Bose–Bose mixture on the lattice of corner-sharing octahedra at filling 1/4 + 1/4

Each site of the infinite lattice of corner-sharing octahedra (the anion sites of a cubic perovskite) holds any number of bosons a and b, with n = n_a + n_b. A site has 8 neighbours.
H = −Σ_⟨ij⟩ K_ij + Σ u_i, with K_ij = a_i†a_j + b_i†b_j + h.c. and u = 5n_a(n_a − 1) + 5n_b(n_b − 1) + 5n_a n_b.
Bound e, the lowest energy per site at mean density ⟨n_a⟩ = 1/4 and ⟨n_b⟩ = 1/4.

Bounds and percentage ranges are rounded outwards (lower ends down, upper ends up). Gaps and other percentages come from the printed numbers.

Anderson's bound writes H as a sum of overlapping cluster Hamiltonians h, each at least its lowest level. A chemical potential handles the density: replacing u by v = u + 6n shifts e by 3. Each h conserves N = Σ n, so small N can be diagonalized (levels at or near the minimum are rounded down, to certified floors). For the tail of large N, h is bounded by a sum of one-site floors, since ±K_ij ≤ n_i + n_j, and minimizing over the composition gives u ≥ (15/4)n² − 5n.
A bond has h = −K₁₂ + (1/8)(v₁ + v₂). On |a, b⟩, |ab, 0⟩ (symmetrized) it is [3/2, −2; −2, 17/8]. For N = 0…3 the lowest levels, with their (N_a, N_b), are 0, −0.2501 (1, 0), −0.212 (1, 1), 0.375 (2, 1). For whole n the floor is 0.46875n² − 0.875n ≥ 0.6n − 1.075 on each end, so h ≥ 0.6N − 2.15, which is at least 0.25 from N = 4 on. So e ≥ −3 + 4 × (−0.2501) ≥ −4.001.

Trial states bound e from above. The best Gutzwiller product of one-site states that was found has probabilities P(0), P(1), … ≈ 0.564, 0.375, 0.058, 0.003, <0.001, … with |⟨a⟩| = 0.49 and |⟨b⟩| = 0.49. From its unrounded amplitudes, on-site energy 0.471 and hopping −3.816 give e ≤ −3.345. Products of clusters of 2 sites, holding 1/8 of the bonds, give −3.347. Those of 3 sites, holding 1/4 of the bonds, give −3.350.

In the table, a cluster's bonds first have equal weights within a class, each with its share of its ends. Then each u, n_a, n_b and bond gets its own weight. The chemical potential is optimized for every entry. Sectors up to the listed N are certified one by one, on symmetric states, which hold the lowest level by Perron–Frobenius. Gaps from the reweighted bounds to −3.350 are relative to T = 3.82, the size of the hopping energy in the cluster product.
clusters | sites | N ≤ | states in the largest sector | e ≥ (equal) | e ≥ (reweighted) | gap | seconds
bonds | 2 | 18 | 50 | −4.001 | −4.001 | 17% | 0.4
pairs of adjacent bonds | 3 | 7 | 78 | −3.763 | −3.763 | 11% | 0.2
triangles | 3 | 7 | 28 | −3.758 | −3.758 | 11% | 0.08
two triangles on one bond | 4 | 8 | 349 | −3.738 | −3.737 | 10% | 1

For the two triangles on one bond, leaving the weights of n, of u or of the bonds unoptimized gives −3.737, −3.738 or −3.738. With all weights free, also making equivalent sites agree on every P(n) up to n = 4 adds nothing visible. At the reweighted optimum (−3.737) the 4-site cluster has N = 2, and P(n) ≈ 0.544, 0.412, 0.044, <0.001, … on a site of degree 3, against 0.564, 0.376, 0.057, 0.003, <0.001, … in the cluster product. Thus −3.737 ≤ e ≤ −3.350, and the Gutzwiller bound is too high by 0.13% to 11% of T.

With the hopping scaled by s, using reweighted two triangles on one bond:
s | e ≥ | Gutzwiller e ≤
1/4 | −0.828 | −0.647
1/2 | −1.775 | −1.488
3/4 | −2.751 | −2.401
5/4 | −4.728 | −4.306
3/2 | −5.722 | −5.277
2 | −7.714 | −7.236
As e is concave in s, the true hopping energy at s = 1 is at least (−7.714 + 3.35)/1 = −4.364 and at most (−3.35 + 0.828)/0.75 < −3.362.